3-state Potts model on the cation lattice of the Th₃P₄ structure type, with J₁, J₂ and J₃

The infinite cation lattice of the Th₃P₄ structure type has sites (1,0,−2), (−2,1,0), (2,3,0), (0,−2,1), (3,0,2), (0,2,3), repeated with periods (4,4,4), (4,−4,4) and (−4,4,4), with metric R² = x² + y² + z². Each site has one of 3 colours s, and H = Σ J δ(sᵢ, sⱼ), counting each pair once, with couplings labelled by symmetry class.

class | R² | example | pairs per site
1 | 14 | (−2,1,0) to (0,−2,1) | 4
2 | 20 | (−2,1,0) to (2,3,0) | 2
3 | 30 | (−2,1,0) to (3,0,2) | 4

Bound the ground-state energy per site, E₀, for (J₁, J₂, J₃) = (10, 10, 1), (−8, 3, 2) and (3, 1, −2).

With spatial averages P = ⟨δ(sᵢ, sⱼ)⟩, the energy per site is E = 4J₁P₁ + 2J₂P₂ + 4J₃P₃. An inequality that holds in every state of a small cluster can be averaged over all the cluster's symmetry images. That makes it a linear constraint on these moments in any configuration, periodic or not. Below, a, b, c, … are the values on a cluster's sites, in order, and brackets give the classes of their pairs. Each step adds a constraint that the last optimum violates, and minimizes E again. The steps were picked from a wider search, with the final certificate known.

For (10, 10, 1), E = 40P₁ + 20P₂ + 4P₃. Term by term, E ≥ 0 at the moments (P₁, P₂, P₃) = (0, 0, 0).
On the tetrahedron a (1,0,−2), b (−1,4,−2), c (−2,1,0), d (2,3,0) [ac, ad, bc, bd in class 1; ab, cd in 2], unit weights give ⟨Σ N²⟩ = 4 + 8P₁ + 4P₂ ≥ 4+1+1, or L₁ = −1 + 4P₁ + 2P₂ ≥ 0. Here N is the total weight of the sites of one colour, and 3 integers with a given sum have the least Σ N² when as equal as possible. It was −1 at the last optimum; now linear programming gives E ≥ 10 at (0, 1/2, 0).
On the tetrahedron a (1,0,−2), b (2,3,0), c (0,−2,1), d (3,0,2) [ab, ac, bd, cd in 1; ad in 2; bc in 3], unit weights give ⟨Σ N²⟩ = 4 + 8P₁ + 2P₂ + 2P₃ ≥ 4+1+1, or L₂ = −1 + 4P₁ + P₂ + P₃ ≥ 0. It was −1/2, but (1/4, 0, 0) still reaches 10.
On the tetrahedron a (1,0,−2), b (−2,1,0), c (2,3,0), d (3,0,2) [ab, ac, cd in 1; ad, bc in 2; bd in 3], unit weights give ⟨Σ N²⟩ = 4 + 6P₁ + 4P₂ + 2P₃ ≥ 4+1+1, or L₃ = −1 + 3P₁ + 2P₂ + P₃ ≥ 0. It was −1/4; now E ≥ 32/3 at (1/6, 1/6, 1/6).
On a (1,0,−2), b (4,−2,−1), c (2,3,0), d (0,−2,1), e (3,0,2) [ab, ac, ad, be, ce, de in 1; ae, bd in 2; bc, cd in 3], unit weights give ⟨Σ N²⟩ = 5 + 12P₁ + 4P₂ + 4P₃ ≥ 4+4+1, or L₄ = −1 + 3P₁ + P₂ + P₃ ≥ 0. It was −1/6; now E ≥ 11 at (1/4, 0, 1/4).
The certificate is E − 11 = 7L₁ + 4L₄ + 2P₂, in which no term is negative. From above, a search of periodic cells suggests colour 1 where x + y ≡ 1, 5 mod 8; colour 2 for 2, 3; otherwise colour 3 (6-site cell). Per cell 6 of 24, 0 of 12 and 6 of 24 pairs are alike, which matches the optimum, so E₀ = 11.
Relative to the ordering energy (a uniformly random configuration’s energy minus this one’s), 64/3 − 11 = 31/3, the gap went 106%, 9.7%, 9.7%, 3.2%, 0, and dropping one constraint reopens it to 68% (L₁) or 3.2% (L₄). For general couplings the multipliers are J₁ − 3J₃ on L₁, 4J₃ on L₄ and 2J₂ + 2J₃ − 2J₁ on P₂. Varying J₂ alone, the proof holds for J₂ ≥ 9.

For (−8, 3, 2), E = −32P₁ + 6P₂ + 8P₃. With L₁ to L₄, E ≥ −32 at (1, 0, 0).
On (−2,1,0), (0,−2,1), (3,0,2) [ab, bc in 1; ac in 3], weights 1, −1, 1 give ⟨Σ N²⟩ = 3 − 4P₁ + 2P₃ ≥ 1, or L₅ = 1 − 2P₁ + P₃ ≥ 0. It was −1; now E ≥ −24 at (1, 0, 1).
On (1,0,−2), (−2,1,0), (2,3,0) [ab, ac in 1; bc in 2], weights −1, 1, 1 give ⟨Σ N²⟩ = 3 − 4P₁ + 2P₂ ≥ 1, or L₆ = 1 − 2P₁ + P₂ ≥ 0. It was −1; now E ≥ −18 at (1, 1, 1).
The certificate is E + 18 = 8L₅ + 6L₆ + 4(1 − P₁). Take colour 1 everywhere. Per cell 24 of 24, 12 of 12 and 24 of 24 pairs are alike, which matches the optimum, so E₀ = −18.
Relative to the ordering energy, −6 + 18 = 12, the gap went 117%, 50%, 0, and dropping one constraint reopens it to 67% (L₅) or 50% (L₆). As P₃ = 1 + L₅ − 2(1 − P₁), and P₃ ≤ 1 always, any configuration within ε of E₀ has 1 − (1/2)ε ≤ P₃ ≤ 1.

For (3, 1, −2), E = 12P₁ + 2P₂ − 8P₃. With L₁ to L₆, E ≥ −7 at (0, 1/2, 1).
On (1,0,−2), (2,−5,0), (3,0,2) [ac in 2; ab, bc in 3], weights 1, −1, 1 give ⟨Σ N²⟩ = 3 + 2P₂ − 4P₃ ≥ 1, or L₇ = 1 + P₂ − 2P₃ ≥ 0. It was −1/2; now E ≥ −6 at (0, 1, 1).
On (−2,1,0), (2,3,0), (3,0,2) [bc in 1; ab in 2; ac in 3], weights −1, 1, 1 give ⟨Σ N²⟩ = 3 + 2P₁ − 2P₂ − 2P₃ ≥ 1, or L₈ = 1 + P₁ − P₂ − P₃ ≥ 0. It was −1; now E ≥ −4 at (1/16, 3/8, 11/16).
On a (1,0,−2), b (6,1,0), c (2,3,0), d (0,−2,1), e (3,0,2), f (0,2,3) [ac, ad, be, ce, cf, de, ef in 1; ae, bc, df in 2; ab, af, cd in 3; bd, bf in a further class 4, with R² = 46], weights −1, 1, 1, −1, 1, 1 give ⟨Σ N²⟩ = 6 + 6P₁ − 2P₂ − 6P₃ ≥ 1+1, or L₉ = 2 + 3P₁ − P₂ − 3P₃ ≥ 0. It was −1/4; now E ≥ −7/2 at (3/32, 5/16, 21/32).
On a (1,0,−2), b (−2,1,0), c (6,1,0), d (2,3,0), e (0,−2,1), f (0,6,1), g (3,0,2), k (0,2,3), l (1,0,6), with [ab] for δ(a, b), add these lines, whose means follow the arrows:
  6([dg] + [dk] + [gk]) + 4([ab] + [ae] + [be] + [cg] + [df] + [kl]) − 3([ad] + [bk] + [eg]) → 33P₁
  2([cd] + [fk] + [gl]) − 6([ag] + [bd] + [ek]) → −12P₂
  −4([ac] + [bf] + [el]) − 5([ak] + [bg] + [de]) → −27P₃
  3([ck] + [dl] + [fg]) − 3([af] + [bl] + [ce]) → 0, in class 4
Over 3⁹ states the least sum is −18, so L₁₀ = 6 + 11P₁ − 4P₂ − 9P₃ ≥ 0. It was −1/8; now E ≥ −24/7 at (11/112, 17/56, 73/112).
On a cluster of 12 sites, optimized weights (not listed), checked on all 3¹² states, give L₁₁ = 30 + 25P₁ − 51P₃ ≥ 0. It was −11/14; now E ≥ −311/93 at (11/124, 10/31, 235/372).
The certificate is E + 311/93 = (145/93)L₁ + (26/93)L₁₀ + (10/93)L₁₁. Take colour 1 where 4x + y + z ≡ 1, 11, 18, 21, 22, 23 mod 24; colour 2 for 3, 10, 13, 14, 15, 17; otherwise colour 3 (18-site cell). Per cell 9 of 72, 9 of 36 and 45 of 72 pairs are alike, and the moments are (1/8, 1/4, 5/8), so −311/93 ≤ E₀ ≤ −3. The gap, (26/93)·(3/4) + (10/93)·(5/4) = 32/93, comes from L₁₀ = 3/4 and L₁₁ = 5/4. The search did not close it.
Relative to the ordering energy, 2 + 3 = 5, the gap went 80%, 60%, 20%, 10%, 8.6%, 6.9%, and dropping one constraint widens it to 17% (L₁), 8.0% (L₁₀) or 8.6% (L₁₁). The simpler choice of colour 1 where x + y ≡ 1, 5 mod 8; colour 2 for 2, 3; otherwise colour 3 (6-site cell) has moments (1/4, 0, 1/4), so the certificate's nonzero terms are L₁₀ = 13/2 and L₁₁ = 47/2, and it lies (26/93)·(13/2) + (10/93)·(47/2) = 404/93 above the lower bound.

The searches whose results were kept took 1 s.